The order of the low levels of two electrons on six charges 3/2 (centred pentagon, R = 1.5 bohr)

Two electrons move in the continuum around fixed point charges: X(2), X(3), X(4), X(5) and X(6) go round a regular pentagon, at a distance R from X(1) at its centre, where R = 1.5. In atomic units Ĥ = h₁ + h₂ + 1/r₁₂, with h = −∇²/2 − (3/2)/r_X(1) − (3/2)/r_X(2) − (3/2)/r_X(3) − (3/2)/r_X(4) − (3/2)/r_X(5) − (3/2)/r_X(6). Energies omit the Coulomb energy among the centres, 5·(9/4)/1.5 + 5·(9/4)/1.7633 + 5·(9/4)/2.8532 ≈ 17.823. The point group is D5h, with X(1) at (0, 0, 0) and X(2) at (1.50, 0, 0) and the others placed by symmetry. Levels are numbered 1¹A₁′, 2¹A₁′, … in each sector. How much of their order can be proved?

Bounds are rounded outwards (lower ones down, upper ones up). Gaps come from the printed numbers.

The states of h below −2.65 are counted by the eigenvalues above 1 of its Birman–Schwinger kernel. Expanding that in 1224 Sturmians, with a bound on the rest, shows that eigenvalue number 15 is at most 0.951, so there are only 14: 3×a₁′ + 2×e₁′ + 2×e₂′ + a₂″ + e₁″. Gaussian orbitals |i⟩ approximate those, and a₂″ + e₁′ + a₁′ + e₁″ + e₂′ more allow for correlation. Bounds on their residuals prove h ≥ Σ eᵢ|i⟩⟨i| − 2.65(1 − P), where P projects on all 22. These are the main ones used below, with their radius about the centre of charge, their mean inverse distance from each kind of centre (which shows where they sit) and their e:

orbital | √⟨r²⟩ | ⟨1/r_X(1)⟩ | ⟨1/r_X(2)⟩ | e
1a₁′ | 1.02 | 1.55 | 0.69 | −6.148
1e₁′ | 1.51 | 0.78 | 0.74 | −5.001
2a₁′ | 1.62 | 1.19 | 0.69 | −4.230
1e₂′ | 1.73 | 0.65 | 0.76 | −4.127
1a₂″ | 1.5 | 0.82 | 0.55 | −3.932

Without repulsion a configuration has its bare energy, the sum of its e. A state with an electron outside P is only known to lie above −6.148 − 2.65 = −8.798, a ceiling on every bound from these orbitals. Bazley's projection restores part of the repulsion: by Cauchy–Schwarz, 1/r₁₂ is at least the operator that is (Q r₁₂ Q)⁻¹ on a set Q of configurations and 0 elsewhere, so that replacement lowers every level. Here Q holds all 484 products, and the true Ĥ in the same space gives upper bounds (22 s). Each gap is relative to the level's distance below the one-electron ion at −6.148.

level | leading configuration (uncertified) | its bare energy | lower | upper | gap
1¹A₁′ | (1a₁′)² 96% | −6.148 − 6.148 = −12.296 | −11.433 | −11.386 | 0.90%
1³E₁′ | 1a₁′ 1e₁′ 99% | −6.148 − 5.001 = −11.149 | −10.587 | −10.574 | 0.29%
1¹E₁′ | 1a₁′ 1e₁′ 97% | −6.148 − 5.001 = −11.149 | −10.390 | −10.337 | 1.3%
1³A₁′ | 1a₁′ 2a₁′ over 99% | −6.148 − 4.230 = −10.378 | −9.806 | −9.763 | 1.2%
1¹E₂′ | 1a₁′ 1e₂′ 76% | −6.148 − 4.127 = −10.275 | −9.745 | −9.717 | 0.78%
1³E₂′ | 1a₁′ 1e₂′ 99% | −6.148 − 4.127 = −10.275 | −9.726 | −9.691 | 0.99%
2¹A₁′ | 1a₁′ 2a₁′ 72% | −6.148 − 4.230 = −10.378 | −9.655 | −9.536 | 3.5%
1³A₂″ | 1a₁′ 1a₂″ 99% | −6.148 − 3.932 = −10.080 | −9.486 | −9.469 | 0.51%
1³A₂′ | (1e₁′)² 99% | −5.001 − 5.001 = −10.002 | −9.473 | −9.459 | 0.42%
1¹A₂″ | 1a₁′ 1a₂″ 97% | −6.148 − 3.932 = −10.080 | −9.374 | −9.334 | 1.3%
2¹E₂′ | (1e₁′)² 74% | −5.001 − 5.001 = −10.002 | −9.349 | −9.275 | 2.4%
3¹A₁′ | (1e₁′)² 73% | −5.001 − 5.001 = −10.002 | −9.298 | −9.202 | 3.1%

The same calculation puts every other level at −8.798 or above, so exactly 4·1 + 3·2 + 3·3 + 2·6 = 31 states lie lower, counting each level's spin and spatial degeneracy. The proved order is 1¹A₁′ < 1³E₁′ < 1¹E₁′ < 1³A₁′ < {1¹E₂′, 1³E₂′} < 2¹A₁′ < {1³A₂″, 1³A₂′} < {1¹A₂″, 2¹E₂′, 3¹A₁′}, with chains of overlapping enclosures in braces. Within braces, 1¹A₂″ lies below 3¹A₁′. Repulsion puts 1³E₂′ below 2¹A₁′, although 1a₁′ 1e₂′ starts 0.103 above 1a₁′ 2a₁′.

Separate Temple–Lehmann bounds with correlated Gaussians narrow 1¹A₁′ to [−11.392790, −11.392466], 1³E₁′ to [−10.576084, −10.575966], 1¹E₁′ to [−10.346723, −10.346516], 2¹A₁′ to [−9.5692, −9.5644] and 3¹A₁′ to [−9.2403, −9.2319]. That sharpens the order to 1¹A₁′ < 1³E₁′ < 1¹E₁′ < 1³A₁′ < {1¹E₂′, 1³E₂′} < 2¹A₁′ < {1³A₂″, 1³A₂′} < {1¹A₂″, 2¹E₂′} < 3¹A₁′.

Where one configuration makes up at least half of both a triplet and a singlet of the same symmetry, the best of these enclosures test Hund's rule. The means are those of the pure configuration in each spin:

configuration | levels | ⟨r₁₂⟩ | ⟨1/r₁₂⟩ | singlet − triplet | lower level
1a₁′ 1e₁′ | 1³E₁′, 1¹E₁′ | 1.93, 1.46 | 0.593, 0.872 | [0.229243, 0.229568] | triplet
1a₁′ 2a₁′ | 1³A₁′, 2¹A₁′ | 1.82, 1.68 | 0.621, 0.930 | [0.1938, 0.2416] | triplet
1a₁′ 1e₂′ | 1³E₂′, 1¹E₂′ | 1.91, 1.85 | 0.593, 0.690 | [−0.054, 0.009] | undecided
1a₁′ 1a₂″ | 1³A₂″, 1¹A₂″ | 1.83, 1.58 | 0.632, 0.810 | [0.095, 0.152] | triplet